Example 1. Bounds on the energy as C2–H6 and C2–H7 change: the ethylenebromonium ion, in the valence orbitals of 6-31G

The ethylenebromonium ion (C₂H₄Br⁺, SMILES C1C[Br+]1, with its heavy atoms numbered from the left). Its nuclei are fixed at these points, in Å:
C1 −0.753 −1.231 0
C2 0.713 −1.254 0
Br 0.01 0.593 0
H4 −1.295 −1.439 0.919
H5 −1.295 −1.439 −0.919
H6 1.248 −1.48 0.919
H7 1.248 −1.48 −0.919
We keep 18 electrons in 16 localized RHF/6-31G valence orbitals, freeze 32 core electrons and leave out everything beyond the span of the intrinsic atomic orbitals (built on a minimal ANO-RCC basis). They are 9 filled and 7 empty valence. We vary C2–H6 and C2–H7, and find the orbitals anew at each point.

At each point H is the Hamiltonian in those orbitals, defined by its integrals rounded to doubles, and E₀ is its lowest singlet energy, in this finite basis and not the continuum. Energies are in millihartree, measured from −2649.73763 hartree. Hartree–Fock means the solution that our iterations reach, which need not be the lowest. Bounds are proved, rounding errors included, and other numbers are only computed. The bounds are rounded outwards, and the windows between them come from the printed numbers. A solve can stop short of its optimum, usually by under 0.1 millihartree, so two solves of the same program can differ slightly.

A lower bound L comes from a semidefinite program that writes H − L as a sum of squares, plus terms that vanish at this electron number and spin. The P, Q and G conditions supply the squares O†O in which O is a sum of terms a_p a_q (P), of terms a†_p a†_q (Q), or of terms a†_p a_q and a constant (G). The T2′ condition supplies (C + u)†(C + u) + (C + v)(C + v)†, whose three-body parts cancel. Here C is a sum of cubic terms a†_p a_q a_r, and u and v are sums of single annihilators. The T1 condition supplies C†C + CC† with C a sum of terms a_p a_q a_r. For a singlet, T1 and T2′ each split by the spin of C, into a doublet and a quartet part. The quartet part of T2′ has no u or v, so it is plain T2. The dual program minimizes the energy over one- and two-electron density matrices that give the vanishing terms a zero mean and no allowed square a negative one. No real state need have these relaxed density matrices. A square's mean is a quadratic form in its coefficients, so each condition says that this form's matrix has no negative eigenvalue. To write it, we normal-order the terms with respect to Hartree–Fock, and count distinct products of spin-orbital operators as orthonormal.

In the tables of lower bounds, each row adds its own conditions to P, Q and G. T2′ there means its doublet part. Some rows restrict the index triples pqr of C, but not u and v. Occupied means filled in Hartree–Fock. Before the bound comes the lowest eigenvalue of the added matrix at the relaxed density matrices of P, Q and G (in the last row, of T1 and the T2 quartet at those of T2′), in thousandths. A negative eigenvalue is a violation, and any above −0.05 is shown as 0. The charge is the net charge of H6 and H7, from intrinsic atomic orbitals (built on a minimal ANO-RCC basis), with each outer orbital counted on its own atom.

Upper bounds come from selected-CI trial states of up to about a million determinants. For each state we try two or more choices of orbitals and starting point, suggested by a rough solve with the whole T2′ doublet, and keep the most promising. The number in brackets after each upper bound is the state's second-order perturbation correction, which estimates how far the bound is from the truth, unless the search has missed a lower state. Where a second-order correction has too many terms to sum, we estimate it from a random sample of them. After the rough solve, each solve starts near the trial state's density matrices or from an earlier solution, so a relaxed value that hardly affects the lower bound can stay too close to the trial state's.

To gauge the correlation, we look at some of the strongest pair excitations, which move both electrons of a filled orbital i to an empty one a. Each couples to Hartree–Fock by K = (ia|ia) and lies Δ above it, so mixing in that one alone changes the energy by Δ/2 − √(Δ²/4 + K²). We also test some standard approximations, for the same H, against the bounds, and round them towards the bounds. The Hartree–Fock and coupled-cluster equations have several solutions, and we give the ones that our iterations reach. Our Hartree–Fock solution need not be the lowest, and the approximations' errors depend on it. A leading U means that the method starts from unrestricted Hartree–Fock. Such a method mixes spins, so it may describe a lower state of another spin. We seek an unrestricted Hartree–Fock solution from ten random starts, go on with the most promising, and give it wherever it converges to more than 0.1 below the restricted one. We discard a search that doesn't converge, even if it has already gone far lower.

At 1.09 Å.
Hartree–Fock gives 0.0.
Pair excitations: σ(C2–H6) → σ*(C2–H6) has K = 157 and Δ = 1761, which give −13.9; σ(C1–C2) → σ*(C1–C2) has K = 153 and Δ = 1895, which give −12.3.
Approximations: MP2 −121.9, CCSD −155.3, CCSD(T) −157.6.
The trial state has the natural occupations …, 1.97, 1.95, 0.05, 0.04, … and the charge 0.39, and gives E₀ ≤ −158.2 (−0.04).
conditions | T2′ triples | lowest eigenvalue | E₀ ≥ | window | relaxed charge
P, Q and G alone | 0 | – | −211.2 | 53.0 | 0.38
T2′ with q and r occupied | 1296 | −20.2 | −183.2 | 25.0 | 0.39
T2′ in full | 4096 | −35.1 | −159.6 | 1.4 | 0.39
T2′, T1 and the T2 quartet | – | 0 | −159.6 | 1.4 | 0.39
Too high: MP2 by at least 36.3, CCSD by at least 2.9 and CCSD(T) by at least 0.6.

At 1.30 Å, where the nuclei that differ from the full geometry above are at H6 1.353 −1.524 1.099; H7 1.353 −1.524 −1.099.
Hartree–Fock gives 50.6.
Pair excitations: σ(C2–H6) → σ*(C2–H6) has K = 159 and Δ = 1302, which give −19.1; σ(C1–H5) → σ*(C1–H5) has K = 157 and Δ = 1762, which give −13.9.
Approximations: MP2 −81.6, CCSD −119.0, CCSD(T) −121.8.
The trial state has the natural occupations …, 1.96, 1.95, 0.05, 0.04, … and the charge 0.37, and gives E₀ ≤ −122.4 (−0.06).
conditions | T2′ triples | lowest eigenvalue | E₀ ≥ | window | relaxed charge
P, Q and G alone | 0 | – | −179.8 | 57.4 | 0.36
T2′ with q and r occupied | 1296 | −24.0 | −150.4 | 28.0 | 0.36
T2′ in full | 4096 | −41.6 | −124.2 | 1.8 | 0.37
T2′, T1 and the T2 quartet | – | 0 | −124.2 | 1.8 | 0.37
Too high: MP2 by at least 40.8, CCSD by at least 3.4 and CCSD(T) by at least 0.6.

At 1.55 Å, where the nuclei that differ from the full geometry above are at H6 1.476 −1.576 1.31; H7 1.476 −1.576 −1.31.
Hartree–Fock gives 152.9.
Pair excitations: σ(C2–H6) → σ*(C2–H6) has K = 159 and Δ = 954, which give −25.8; σ(C1–H4) → σ*(C1–H4) has K = 156 and Δ = 1763, which give −13.7.
Approximations: MP2 7.9, CCSD −35.4, CCSD(T) −39.0.
The trial state has the natural occupations …, 1.93, 1.92, 0.08, 0.07, … and the charge 0.34, and gives E₀ ≤ −39.9 (−0.10).
conditions | T2′ triples | lowest eigenvalue | E₀ ≥ | window | relaxed charge
P, Q and G alone | 0 | – | −101.7 | 61.8 | 0.33
T2′ with q and r occupied | 1296 | −27.7 | −72.5 | 32.6 | 0.33
T2′ in full | 4096 | −49.1 | −42.2 | 2.3 | 0.34
T2′, T1 and the T2 quartet | – | 0 | −42.2 | 2.3 | 0.34
Too high: MP2 by at least 47.8, CCSD by at least 4.5 and CCSD(T) by at least 0.9.

At 1.90 Å, where the nuclei that differ from the full geometry above are at H6 1.648 −1.649 1.606; H7 1.648 −1.649 −1.606.
Hartree–Fock gives 292.9, and unrestricted 268.4 with ⟨S²⟩ = 0.85.
Pair excitations: σ′(H6–C2–H7) → σ*(C2–H7) has K = 103 and Δ = 646, which give −16.0; σ(C1–H5) → σ*(C1–H5) has K = 156 and Δ = 1764, which give −13.7.
Approximations: MP2 129.2, CCSD 75.2, CCSD(T) 69.3, UMP2 150.0, UCCSD 76.1, UCCSD(T) 70.4.
The trial state has the natural occupations …, 1.88, 1.81, 0.18, 0.13, … and the charge 0.28, and gives E₀ ≤ 67.5 (−0.15).
conditions | T2′ triples | lowest eigenvalue | E₀ ≥ | window | relaxed charge
P, Q and G alone | 0 | – | −0.4 | 67.9 | 0.26
T2′ with q and r occupied | 1296 | −31.5 | 26.6 | 40.9 | 0.26
T2′ in full | 4096 | −58.7 | 64.2 | 3.3 | 0.28
T2′, T1 and the T2 quartet | – | 0 | 64.2 | 3.3 | 0.28
Too high: MP2 by at least 61.7, CCSD by at least 7.7, CCSD(T) by at least 1.8, UMP2 by at least 82.5, UCCSD by at least 8.6 and UCCSD(T) by at least 2.9.

At 2.30 Å, where the nuclei that differ from the full geometry above are at H6 1.845 −1.732 1.944; H7 1.845 −1.732 −1.944.
Hartree–Fock gives 415.5, and unrestricted 310.3 with ⟨S²⟩ = 1.30.
Pair excitations: σ(H6–C2–H7) → σ*(C2–H7) has K = 116 and Δ = 423, which give −29.7; σ(C1–H5) → σ*(C1–H5) has K = 155 and Δ = 1766, which give −13.5.
Approximations: MP2 231.0, CCSD 160.3, CCSD(T) 148.8, UMP2 203.5, UCCSD 160.7, UCCSD(T) 154.9.
The trial state has the natural occupations …, 1.80, 1.57, 0.42, 0.20, … and the charge 0.17, and gives E₀ ≤ 146.4 (−0.25).
conditions | T2′ triples | lowest eigenvalue | E₀ ≥ | window | relaxed charge
P, Q and G alone | 0 | – | 73.5 | 72.9 | 0.16
T2′ with q and r occupied | 1296 | −33.9 | 96.7 | 49.7 | 0.15
T2′ in full | 4096 | −71.9 | 141.8 | 4.6 | 0.17
T2′, T1 and the T2 quartet | – | −0.3 | 141.8 | 4.6 | 0.17
Too high: MP2 by at least 84.6, CCSD by at least 13.9, CCSD(T) by at least 2.4, UMP2 by at least 57.1, UCCSD by at least 14.3 and UCCSD(T) by at least 8.5.

At 2.85 Å, where the nuclei that differ from the full geometry above are at H6 2.116 −1.846 2.409; H7 2.116 −1.846 −2.409.
Hartree–Fock gives 510.6, and unrestricted 324.1 with ⟨S²⟩ = 1.36.
Pair excitations: σ(H6–C2–H7) → s(H6) + s(H7) has K = 181 and Δ = 124, which give −129.3; σ(H6–C2–H7) → pz(C2) has K = 91 and Δ = 454, which give −17.6.
Approximations: MP2 278.8, CCSD 184.9, CCSD(T) 168.7, UMP2 218.6, UCCSD 184.7, UCCSD(T) 180.4.
The trial state has the natural occupations …, 1.90, 1.15, 0.85, 0.10, … and the charge 0.03, and gives E₀ ≤ 178.8 (−0.18).
conditions | T2′ triples | lowest eigenvalue | E₀ ≥ | window | relaxed charge
P, Q and G alone | 0 | – | 112.6 | 66.2 | 0.04
T2′ with q and r occupied | 1296 | −33.6 | 133.4 | 45.4 | 0.03
T2′ in full | 4096 | −78.5 | 175.2 | 3.6 | 0.03
T2′, T1 and the T2 quartet | – | −0.2 | 175.2 | 3.6 | 0.03
Too low: CCSD(T) by at least 6.5. Too high: MP2 by at least 100.0, CCSD by at least 6.1, UMP2 by at least 39.8, UCCSD by at least 5.9 and UCCSD(T) by at least 1.6.

The best bounds put the energy relative to 1.09 Å in these intervals.
point | at least | at most
1.30 Å | 34.0 | 37.2
1.55 Å | 116.0 | 119.7
1.90 Å | 222.4 | 227.1
2.30 Å | 300.0 | 306.0
2.85 Å | 333.4 | 338.4
They prove that 1.09 Å is the lowest of these points.

Example 2. Bounds on the energy as C1–C2 changes: the ethylenebromonium ion, in 6-31G

The definitions and methods carry over from above, with every symbol now referring to this example.

The ethylenebromonium ion (C₂H₄Br⁺, SMILES C1C[Br+]1, with its heavy atoms numbered from the left). Its nuclei are fixed at these points, in Å:
C1 0 −0.733 −1.243
C2 0 0.733 −1.243
Br 0 0 0.593
H4 0.919 −1.272 −1.46
H5 −0.919 −1.272 −1.46
H6 0.919 1.272 −1.46
H7 −0.919 1.272 −1.46
We keep 18 electrons in 37 localized RHF/6-31G orbitals, and freeze 32 core electrons. They are 9 filled, 7 empty valence and 21 outer. We vary C1–C2, and find the orbitals anew at each point.

Energies are in millihartree, measured from −2649.73764 hartree.

Occupied means filled in Hartree–Fock, and outer orbitals are the empty ones beyond the valence shells.

Our Hartree–Fock solution need not be the lowest, and the approximations' errors depend on it.

At 1.47 Å.
Hartree–Fock gives 0.0.
Pair excitations: σ(C2–H7) → σ*(C2–H7) has K = 157 and Δ = 1761, which give −13.9; σ(C1–C2) → σ*(C1–C2) has K = 153 and Δ = 1896, which give −12.3.
Approximations: MP2 −219.6, CCSD −249.1, CCSD(T) −256.1.
The trial state has the natural occupations …, 1.96, 1.94, 0.05, 0.05, …, and gives E₀ ≤ −252.0 (−4.9).
conditions | T2′ triples | lowest eigenvalue | E₀ ≥ | window
P, Q and G alone | 0 | – | −342.5 | 90.5
T2′ with p empty and q and r occupied, or the reverse | 9324 | −23.0 | −303.3 | 51.3
T2′ in full | 50653 | −36.4 | −259.4 | 7.4
T2′, T1 and the T2 quartet | – | 0 | −259.4 | 7.4
Too high: MP2 by at least 32.4 and CCSD by at least 2.9. Between the bounds or within 0.1 of them: CCSD(T).

At 1.70 Å, where the nuclei that differ from the full geometry above are at C2 0 0.967 −1.243; Br 0 0.117 0.521; H4 0.936 −1.213 −1.492; H5 −0.936 −1.213 −1.492; H6 0.936 1.447 −1.492; H7 −0.936 1.447 −1.492.
Hartree–Fock gives 32.4.
Pair excitations: σ(C1–C2) → σ*(C1–C2) has K = 158 and Δ = 1232, which give −19.9; σ(C2–H6) → σ*(C2–H6) has K = 156 and Δ = 1788, which give −13.5.
Approximations: MP2 −196.5, CCSD −226.6, CCSD(T) −234.5.
The trial state has the natural occupations …, 1.95, 1.93, 0.06, 0.04, …, and gives E₀ ≤ −230.2 (−4.7).
conditions | T2′ triples | lowest eigenvalue | E₀ ≥ | window
P, Q and G alone | 0 | – | −321.2 | 91.0
T2′ with p empty and q and r occupied, or the reverse | 9324 | −23.9 | −283.9 | 53.7
T2′ in full | 50653 | −38.7 | −238.1 | 7.9
T2′, T1 and the T2 quartet | – | 0 | −238.1 | 7.9
Too high: MP2 by at least 33.7 and CCSD by at least 3.6. Between the bounds or within 0.1 of them: CCSD(T).

At 1.90 Å, where the nuclei that differ from the full geometry above are at C2 0 1.167 −1.243; Br 0 0.217 0.453; H4 0.949 −1.165 −1.518; H5 −0.949 −1.165 −1.518; H6 0.949 1.599 −1.518; H7 −0.949 1.599 −1.518.
Hartree–Fock gives 74.6.
Pair excitations: σ(C1–C2) → σ*(C1–C2) has K = 159 and Δ = 852, which give −28.7; σ(C1–H4) → σ*(C1–H4) has K = 155 and Δ = 1803, which give −13.2.
Approximations: MP2 −163.2, CCSD −193.9, CCSD(T) −202.8.
The trial state has the natural occupations …, 1.95, 1.91, 0.09, 0.05, …, and gives E₀ ≤ −199.0 (−4.8).
conditions | T2′ triples | lowest eigenvalue | E₀ ≥ | window
P, Q and G alone | 0 | – | −291.1 | 92.1
T2′ with p empty and q and r occupied, or the reverse | 9324 | −23.2 | −255.1 | 56.1
T2′ in full | 50653 | −41.0 | −206.7 | 7.7
T2′, T1 and the T2 quartet | – | 0 | −206.7 | 7.7
Too high: MP2 by at least 35.8 and CCSD by at least 5.1. Between the bounds or within 0.1 of them: CCSD(T).

At 2.10 Å, where the nuclei that differ from the full geometry above are at C1 −0.034 −0.93 −1.094; C2 −0.065 1.165 −0.94; H5 −0.994 −1.304 −1.403; H6 0.877 1.584 −1.249; H7 −1.036 1.552 −1.193.
Hartree–Fock gives 117.5, and unrestricted 103.9 with ⟨S²⟩ = 0.54.
Pair excitations: σ(C1–C2) → σ*(C1–C2) has K = 160 and Δ = 587, which give −40.8; σ(C1–H4) → σ*(C1–H4) has K = 154 and Δ = 1814, which give −13.0.
Approximations: MP2 −130.9, CCSD −161.9, CCSD(T) −172.4, UMP2 −104.1, UCCSD −160.9, UCCSD(T) −170.8.
The trial state has the natural occupations …, 1.95, 1.85, 0.14, 0.05, …, and gives E₀ ≤ −168.6 (−4.8).
conditions | T2′ triples | lowest eigenvalue | E₀ ≥ | window
P, Q and G alone | 0 | – | −262.8 | 94.2
T2′ with p empty and q and r occupied, or the reverse | 9324 | −24.6 | −228.1 | 59.5
T2′ in full | 50653 | −43.6 | −176.6 | 8.0
T2′, T1 and the T2 quartet | – | 0 | −176.6 | 8.0
Too high: MP2 by at least 37.7, CCSD by at least 6.7, UMP2 by at least 64.5 and UCCSD by at least 7.7. Between the bounds or within 0.1 of them: CCSD(T) and UCCSD(T).

At 2.30 Å, where the nuclei that differ from the full geometry above are at C2 0 1.567 −1.243; Br 0 0.417 0.277; H4 0.961 −1.054 −1.606; H5 −0.961 −1.054 −1.606; H6 0.961 1.888 −1.606; H7 −0.961 1.888 −1.606.
Hartree–Fock gives 155.5, and unrestricted 111.6 with ⟨S²⟩ = 0.81.
Pair excitations: σ(C1–C2) → σ*(C1–C2) has K = 162 and Δ = 412, which give −56.1; σ(C2–H7) → σ*(C2–H7) has K = 154 and Δ = 1819, which give −12.9.
Approximations: MP2 −105.3, CCSD −136.5, CCSD(T) −149.1, UMP2 −82.3, UCCSD −134.9, UCCSD(T) −145.2.
The trial state has the natural occupations …, 1.95, 1.77, 0.22, 0.05, …, and gives E₀ ≤ −145.2 (−4.5).
conditions | T2′ triples | lowest eigenvalue | E₀ ≥ | window
P, Q and G alone | 0 | – | −241.3 | 96.1
T2′ with p empty and q and r occupied, or the reverse | 9324 | −25.7 | −208.3 | 63.1
T2′ in full | 50653 | −46.4 | −153.3 | 8.1
T2′, T1 and the T2 quartet | – | −0.1 | −153.3 | 8.1
Too high: MP2 by at least 39.9, CCSD by at least 8.7, UMP2 by at least 62.9 and UCCSD by at least 10.3. Between the bounds or within 0.1 of them: CCSD(T) and UCCSD(T).

The best bounds put the energy relative to 1.47 Å in these intervals.
point | at least | at most
1.70 Å | 13.9 | 29.2
1.90 Å | 45.3 | 60.4
2.10 Å | 75.4 | 90.8
2.30 Å | 98.7 | 114.2
They prove that 1.47 Å is the lowest of these points.

Example 3. Bounds on the energy as C2–C5 changes: bicyclo[1.1.1]pentane, in the valence orbitals of 6-31G

The definitions and methods carry over from above, with every symbol now referring to this example.

Bicyclo[1.1.1]pentane (C₅H₈, SMILES C1C2CC1C2, with its heavy atoms numbered from the left). Its nuclei are fixed at these points, in Å:
C1 0.606 0.083 1.06
C2 0.126 −0.921 0
C3 0.606 0.083 −1.06
C4 −0.126 0.921 0
C5 −1.213 −0.165 0
H6 1.681 0.229 1.147
H7 0.143 0.02 2.043
H8 0.272 −1.996 0
H9 1.681 0.229 −1.147
H10 0.143 0.02 −2.043
H11 −0.272 1.996 0
H12 −1.825 −0.249 0.896
H13 −1.825 −0.249 −0.896
We keep 28 electrons in 28 localized RHF/6-31G valence orbitals, freeze 10 core electrons and leave out everything beyond the span of the intrinsic atomic orbitals (built on a minimal ANO-RCC basis). They are 14 filled and 14 empty valence. We vary C2–C5, and find the orbitals anew at each point.

Energies are in millihartree, measured from −193.81172 hartree.

In the tables of lower bounds, each row adds its own conditions to P, Q and G. Occupied means filled in Hartree–Fock. Before the bound comes the lowest eigenvalue of the added matrix at the relaxed density matrices of P, Q and G, in thousandths.

Our Hartree–Fock solution need not be the lowest, and the approximations' errors depend on it.

At 1.54 Å.
Hartree–Fock gives 0.0.
Pair excitations: σ(C1–H7) → σ*(C1–H7) has K = 159 and Δ = 1746, which give −14.4; σ(C4–H11) → σ*(C4–H11) has K = 158 and Δ = 1810, which give −13.7.
Approximations: MP2 −262.9, CCSD −333.2, CCSD(T) −336.3.
The trial state has the natural occupations …, 1.96, 1.96, 0.03, 0.03, …, and gives E₀ ≤ −333.4 (−3.7).
conditions | T2′ triples | lowest eigenvalue | E₀ ≥ | window
P, Q and G alone | 0 | – | −487.1 | 153.7
T2 quartet | – | −13.7 | −416.1 | 82.7
T2′ with q and r occupied | 5488 | −35.0 | −396.9 | 63.5
T2′ with q or r occupied | 16464 | −47.0 | −349.1 | 15.7
T2′ with at least one index occupied | 19208 | −59.1 | −343.1 | 9.7
T2′ in full | 21952 | −59.5 | −340.9 | 7.5
Too high: MP2 by at least 70.5 and CCSD by at least 0.2. Between the bounds or within 0.1 of them: CCSD(T).

At 1.70 Å, where the nuclei that differ from the full geometry above are at C2 0.192 −0.942 0; C5 −1.28 −0.092 0; H6 1.678 0.254 1.16; H7 0.138 0.008 2.039; H8 0.32 −2.014 0; H9 1.678 0.254 −1.16; H10 0.138 0.008 −2.039; H11 −0.241 2.002 0; H12 −1.869 −0.183 0.904; H13 −1.869 −0.183 −0.904.
Hartree–Fock gives 6.1.
Pair excitations: σ(C2–C5) → σ*(C2–C5) has K = 154 and Δ = 1211, which give −19.3; σ(C3–H9) → σ*(C3–H9) has K = 158 and Δ = 1740, which give −14.2.
Approximations: MP2 −260.0, CCSD −331.2, CCSD(T) −334.5.
The trial state has the natural occupations …, 1.96, 1.95, 0.05, 0.03, …, and gives E₀ ≤ −331.6 (−3.7).
conditions | T2′ triples | lowest eigenvalue | E₀ ≥ | window
P, Q and G alone | 0 | – | −485.3 | 153.7
T2 quartet | – | −14.0 | −414.5 | 82.9
T2′ with q and r occupied | 5488 | −36.2 | −396.5 | 64.9
T2′ with q or r occupied | 16464 | −48.1 | −348.0 | 16.4
T2′ with at least one index occupied | 19208 | −60.1 | −341.5 | 9.9
T2′ in full | 21952 | −60.7 | −339.3 | 7.7
Too high: MP2 by at least 71.6 and CCSD by at least 0.4. Between the bounds or within 0.1 of them: CCSD(T).

At 1.90 Å, where the nuclei that differ from the full geometry above are at C2 0.294 −0.968 −0.001; C4 −0.143 0.91 −0.001; C5 −1.355 −0.026 −0.001; H6 1.667 0.308 1.182; H7 0.128 −0.018 2.032; H8 0.434 −2.035 −0.001; H9 1.667 0.308 −1.184; H10 0.128 −0.018 −2.034; H11 −0.229 1.996 −0.001; H12 −1.921 −0.135 0.911; H13 −1.921 −0.135 −0.913.
Hartree–Fock gives 28.8.
Pair excitations: σ(C2–C5) → σ*(C2–C5) has K = 154 and Δ = 856, which give −26.9; σ(C3–H10) → σ*(C3–H10) has K = 159 and Δ = 1741, which give −14.4.
Approximations: MP2 −242.8, CCSD −315.5, CCSD(T) −319.0.
The trial state has the natural occupations …, 1.96, 1.92, 0.08, 0.03, …, and gives E₀ ≤ −316.1 (−3.9).
conditions | T2′ triples | lowest eigenvalue | E₀ ≥ | window
P, Q and G alone | 0 | – | −470.5 | 154.4
T2 quartet | – | −15.0 | −400.3 | 84.2
T2′ with q and r occupied | 5488 | −36.9 | −384.5 | 68.4
T2′ with q or r occupied | 16464 | −49.2 | −334.1 | 18.0
T2′ with at least one index occupied | 19208 | −60.1 | −326.5 | 10.4
T2′ in full | 21952 | −60.8 | −324.1 | 8.0
Too high: MP2 by at least 73.3 and CCSD by at least 0.6. Between the bounds or within 0.1 of them: CCSD(T).

At 2.10 Å, where the nuclei that differ from the full geometry above are at C2 0.339 −1.03 0.063; C3 0.536 −0.028 −1.06; C4 −0.166 0.865 −0.02; C5 −1.459 0.055 0.066; H6 1.664 0.339 1.164; H8 0.487 −2.093 0.114; H9 1.583 0.211 −1.261; H10 0.008 −0.193 −1.999; H11 −0.191 1.955 −0.076; H12 −1.981 0.001 1.005; H13 −2.042 −0.095 −0.826.
Hartree–Fock gives 57.0, and unrestricted 48.6 with ⟨S²⟩ = 0.42.
Pair excitations: σ(C2–C5) → σ*(C2–C5) has K = 154 and Δ = 614, which give −36.5; σ(C3–H10) → σ*(C3–H10) has K = 159 and Δ = 1739, which give −14.4.
Approximations: MP2 −221.6, CCSD −296.1, CCSD(T) −300.1, UMP2 −202.2, UCCSD −295.6, UCCSD(T) −299.8.
The trial state has the natural occupations …, 1.96, 1.88, 0.12, 0.03, …, and gives E₀ ≤ −297.2 (−3.8).
conditions | T2′ triples | lowest eigenvalue | E₀ ≥ | window
P, Q and G alone | 0 | – | −453.1 | 155.9
T2 quartet | – | −15.3 | −383.4 | 86.2
T2′ with q and r occupied | 5488 | −37.2 | −370.2 | 73.0
T2′ with q or r occupied | 16464 | −49.9 | −317.1 | 19.9
T2′ with at least one index occupied | 19208 | −59.5 | −308.1 | 10.9
T2′ in full | 21952 | −60.5 | −305.6 | 8.4
Too high: MP2 by at least 75.6, CCSD by at least 1.1, UMP2 by at least 95.0 and UCCSD by at least 1.6. Between the bounds or within 0.1 of them: CCSD(T) and UCCSD(T).

At 2.30 Å, where the nuclei that differ from the full geometry above are at C2 0.417 −1.064 0.091; C3 0.488 −0.085 −1.06; C4 −0.182 0.84 −0.026; C5 −1.532 0.157 0.103; H6 1.655 0.379 1.173; H8 0.646 −2.111 0.161; H9 1.516 0.181 −1.333; H10 −0.08 −0.297 −1.964; H11 −0.151 1.931 −0.114; H12 −2.028 0.143 1.056; H13 −2.13 −0.002 −0.775.
Hartree–Fock gives 85.0, and unrestricted 51.1 with ⟨S²⟩ = 0.73.
Pair excitations: σ(C2–C5) → σ*(C2–C5) has K = 155 and Δ = 451, which give −48.1; σ(C3–H10) → σ*(C3–H10) has K = 159 and Δ = 1741, which give −14.4.
Approximations: MP2 −202.0, CCSD −279.0, CCSD(T) −283.8, UMP2 −186.0, UCCSD −277.6, UCCSD(T) −282.6.
The trial state has the natural occupations …, 1.96, 1.80, 0.20, 0.03, …, and gives E₀ ≤ −280.9 (−3.8).
conditions | T2′ triples | lowest eigenvalue | E₀ ≥ | window
P, Q and G alone | 0 | – | −438.7 | 157.8
T2 quartet | – | −15.1 | −369.6 | 88.7
T2′ with q and r occupied | 5488 | −37.8 | −358.2 | 77.3
T2′ with q or r occupied | 16464 | −50.9 | −302.5 | 21.6
T2′ with at least one index occupied | 19208 | −59.2 | −292.4 | 11.5
T2′ in full | 21952 | −60.5 | −289.6 | 8.7
Too high: MP2 by at least 78.9, CCSD by at least 1.9, UMP2 by at least 94.9 and UCCSD by at least 3.3. Between the bounds or within 0.1 of them: CCSD(T) and UCCSD(T).

The best bounds put the energy relative to 1.54 Å in these intervals.
point | at least | at most
1.70 Å | −5.9 | 9.3
1.90 Å | 9.3 | 24.8
2.10 Å | 27.8 | 43.7
2.30 Å | 43.8 | 60.0
They prove that the lowest of these points is 1.54 Å or 1.70 Å, but don't decide which.